Rotational levels of ⁶⁹Ga³⁵Cl up to J = 80

For the ¹Σ⁺ state of ⁶⁹Ga³⁵Cl, let ρ = r/(2.211 Å) > 0 be the scaled bond length and z = 1 − 1/ρ. At rotational quantum number J, in cm⁻¹,

H_J = 0.1486(−d²/dρ² + J(J + 1)/ρ²) + V, V = 239100z² − 252000z³ − 58000z⁴ − 884000z⁵ + 8700000z⁶.

The constant B = 0.1486 belongs to the reduced mass 23.199 u. V was fitted to CCSD(T)/def2-TZVPP energies from 2.01 to 2.59 Å (rms error 1 cm⁻¹ about its unrounded minimum) and made to keep a single well outside that range; the rounded numbers define H_J.

Bound the lowest eigenvalue E(J) for J ≤ 80, and the rotational constant B₀ = 0.1486⟨1/ρ²⟩ of the J = 0 state. All claims are about this model, not about experiment.

Bounds, including the coefficients of linear ones, the range of B₀'s percentage change and any figure marked "at least", are rounded outwards (lower ones down, upper ones up). Gaps and percentages come from the printed numbers.

By Sturm's theorem V ≥ 191660z² − 0.01 for all z < 1. The right side is Kratzer's potential, 191660/ρ² − 383320/ρ + 191660. Its 1/ρ² term joins the centrifugal one, leaving a Coulomb problem at any J. With g = 191660/0.1486 = 1289771.20 and n = ½ + √(g + (J + ½)²),

E(J) ≥ 191660·(1 − g/n²) − 0.01.

At J = 0, n = 1136.181050 and E ≥ 168.6; at J = 80, n = 1139.030390 and E ≥ 1125.5. The curve 191000z², also under V and with its own g = 1285329.74, gives a lower bound β on the next level when n is raised by 1.

Trial functions ρ^p exp(−bρ) have rational moments. For J = 0 take p = 1267.8 and b = 1266, so that (2535.6 − k)⟨zᵏ⁺¹⟩ = (3.6 − 2k)⟨zᵏ⟩ + k⟨zᵏ⁻¹⟩ and ⟨z⟩ = 0.00142, ⟨z²⟩ = 0.000395436, ⟨z³⟩ = 1.058×10⁻⁶, ⟨z⁴⟩ = 4.67×10⁻⁷, ⟨z⁵⟩ = 8.60×10⁻¹⁰ and ⟨z⁶⟩ = 9.21×10⁻¹⁰. The kinetic energy is 0.1486·1266²/2534.6 = 93.9673 and ⟨V⟩ = 94.5487 − 0.2667 − 0.0271 − 0.0008 + 0.0080. The sum ε, rounded up below, is an upper bound, and with the variance σ² Temple's lower bound is ε − σ²/(β − ε).

J | Kratzer's bound | p | b | ε | σ² | β | Temple's bound
0 | 168.6 | 1267.8 | 1266 | 188.230 | 24.1 | 504.4 | 188.153
20 | 230.9 | 1268.1 | 1266 | 250.474 | 24.1 | 566.5 | 250.396
40 | 411.7 | 1267.1 | 1264 | 431.092 | 24.0 | 746.8 | 431.015
60 | 710.2 | 1264.7 | 1260 | 729.543 | 24.0 | 1044.6 | 729.466
80 | 1125.5 | 1261.9 | 1255 | 1144.932 | 24.0 | 1458.7 | 1144.855

At J = 80 the gap between the bounds, relative to the rotational energy 956.7, is 2.0% with Kratzer's curve (200 ms) and 0.0080% with Temple's (80 ms, given β). Mixing in the powers ρ^(p−2) to ρ^(p+2) gives [1144.910070, 1144.910092], or 2.3×10⁻⁶% (5 ms, given β, p and b), and with ρ^(p−4) to ρ^(p+4) the gap is 1.0×10⁻⁷% (8 ms). Those nine functions give 188.208227 ≤ E(0) ≤ 188.208228, 250.451807 ≤ E(20) ≤ 250.451808, 431.069793 ≤ E(40) ≤ 431.069794, 729.521227 ≤ E(60) ≤ 729.521228 and 1144.910088 ≤ E(80) ≤ 1144.910089.

H_J is linear in λ = J(J + 1), so E is a minimum of linear functions and concave in λ. It lies above the chord from λ = 0 to 6480, and below the line given by the J = 0 trial function, whose ⟨1/ρ²⟩ is 2532²/(2535.6·2534.6). For all 81 values of J at once,

188.208 + 0.147639λ ≤ E(J) ≤ 188.23 + 0.148237λ.

At J = 40 (λ = 1640) this reads 430.33596 ≤ E ≤ 431.33868. The chord loses 0.73 there, against 19 for Kratzer's curve.

B₀ is the slope at λ = 0, so it lies between the slopes of the chords on either side. The operator is just as well defined for the unphysical λ = ±¼. Thirteen functions give E ≥ 188.1711679398 at λ = −¼, E ≤ 188.2082273927 at 0 and E ≥ 188.2452868338 at ¼, so 0.148237764 ≤ B₀ ≤ 0.148237812. Zero-point motion thus changes the rotational constant of ⁶⁹Ga³⁵Cl by −0.2438% to −0.2437%. Dunham's first-order estimate, with ω = 2√(0.1486·239100) and a₁ = −252000/239100 − 2, is B + 3B²(1 + a₁)/ω = 0.14823907, too high by at least 1.2×10⁻⁶.

Concavity also makes the rigid rotor E(0) + B₀λ an upper bound. Its certified excess, beside the usual centrifugal estimate (0.1486²/239100)λ², is:

J | excess | estimate
20 | [0.016279, 0.016303] | 0.0162913
40 | [0.248365, 0.248447] | 0.2483967
60 | [1.23721, 1.23740] | 1.2371439
80 | [3.87884, 3.87917] | 3.878002

At J = 80 the estimate is too low by at least 0.00083.

Gaps and ratios use the printed bounds unless stated. Intermediate decimals and uncertified values are each rounded from full precision.